Anharmonic zero-point energy of ClCO

In dimensionless normal coordinates q ∈ ℝ³, without rotational and Coriolis terms, model ClCO by H = Σωᵢ(pᵢ² + qᵢ²)/2 + V₃ + V₄ + 0.5Σqᵢ⁶, with pᵢ = −i∂ᵢ. In cm⁻¹, ω₁ = 1942 (C–O stretch), ω₂ = 590 (mixed) and ω₃ = 351 (C–Cl stretch), and

V₃ = −121q₁³ + 25q₁²q₂ + 14q₁²q₃ + 113q₁q₂² − 68q₁q₂q₃ + 29q₁q₃² − 24q₂³ − 46q₂²q₃ − 42q₂q₃² − 29q₃³,
V₄ = 9.2q₁⁴ − 25q₁²q₂² + 28q₁²q₂q₃ − 2.6q₁²q₃² − 12q₁q₂q₃² + 2.4q₂⁴ + 12q₂²q₃² + 6.6q₂q₃³ + 1.7q₃⁴.

These are the leading terms, rounded, of a fit to B3LYP/def2-TZVPP gradients, and the sextic wall is added by hand. Bound the lowest eigenvalue E. All claims are about this model, not about experiment.

Bounds, including any figure marked "at least", are rounded outwards (lower ones down, upper ones up), and the threshold for t is rounded up. Widths and percentages come from the printed numbers.

The wall is needed. Without it, the potential along q = t(1, −1, 0) is 1266t² − 9t³ − 13.4t⁴, negative beyond t = 9.39, so a wave packet moved out there has arbitrarily low energy.

The harmonic ground state has energy 1441.5, plus ¾(9.2 + 2.4 + 1.7) + ¼(−25 − 2.6 + 12) = 6.075 from V₄ and 2.8125 from the wall. So E ≤ 1450.3875. At second order, V₃'s mean slopes lower this by 110.5²/3884 + 44.5²/1180 + 59.5²/702 = 9.86, and its three-quantum states by 4.76 (1.88 from q₁³). The result, 1435.77, is no bound.

For polynomials Wᵢ(q), ‖(∂ᵢ + Wᵢ)ψ‖² ≥ 0 says that pᵢ² ≥ ∂ᵢWᵢ − Wᵢ². So E ≥ L if the potential plus Σωᵢ(∂ᵢWᵢ − Wᵢ²)/2 − L is a sum of squares. A semidefinite program finds W and a Gram matrix of size 20, which are then made exact and checked. The slack is the distance from L to the best upper bound, 1436.71, relative to the 13.7 by which the harmonic state lies above that.

terms in Wᵢ | coefficients | L | slack | time
linear | 12 | 1083.9 | 2580% | 100 ms
linear, and qᵢ², qᵢ³ | 18 | 1299.3 | 1000% | 90 ms
any quadratic (without qᵢ³) | 30 | 1319.1 | 858% | 100 ms
cubic in qᵢ and one other mode | 48 | 1414.0 | 166% | 100 ms
any cubic | 60 | 1434.7 | 15% | 200 ms

Ritz's method gives E ≤ 1441.02 with up to 2 quanta (10 states), 1436.75 with up to 4 quanta (35 states), 1436.72 with up to 6 quanta (84 states) and 1436.71 with up to 14 quanta (680 states).

The last certificate's largest terms are

W₁ ≈ 0.999q₁ − 0.062q₁² − 0.048 + 0.034q₂² − 0.022q₂q₃
W₂ ≈ 0.994q₂ + 0.079q₁q₂ − 0.056q₂q₃ − 0.043 − 0.04q₂²
W₃ ≈ 1.005q₃ − 0.107 − 0.079q₃² − 0.068q₂q₃ − 0.034q₂²

To first order, −121q₁³ calls for 3·(−121)/5826 = −0.062 as the coefficient of q₁² in W₁; the optimum has −0.062. The dual program is a relaxation: it minimizes the energy over moments of q that obey just these inequalities. The next table gives the fall in L when one Wᵢ alone is kept linear, and uncertified moments for linear W / cubic W / the best Ritz state.

mode | loss | ⟨q⟩ | ⟨q²⟩ | ⟨q⁴⟩
1 (1942) | 140 | −0.044 / 0.055 / 0.055 | 0.618 / 0.508 / 0.507 | 8.55 / 0.76 / 0.78
2 (590) | 20 | 0.019 / 0.073 / 0.071 | 0.986 / 0.517 / 0.513 | 16.41 / 0.80 / 0.79
3 (351) | 19 | 0.133 / 0.165 / 0.159 | 0.964 / 0.541 / 0.532 | 10.69 / 0.86 / 0.87

Of the first row's slack, the second row (one-mode terms) removes 61%, and the fourth (those and pairs of modes) 94%. For this model of ClCO, 1434.7 ≤ E ≤ 1436.71, a width of 0.14% of E. The harmonic value 1441.5 is too high by at least 4.7, and the second-order one is not excluded. With the wall raised from 0.5, the same methods give [1438.7, 1442.8] (width 4.1) at 1.5 and [1450.7, 1460.6] (width 9.9) at 5.

Gaps and ratios use the printed bounds unless stated. Intermediate decimals and uncertified values are each rounded from full precision, but the second-order result uses the printed terms. The final lower bound is the row 'any cubic', and needs its whole certificate, not just the terms printed.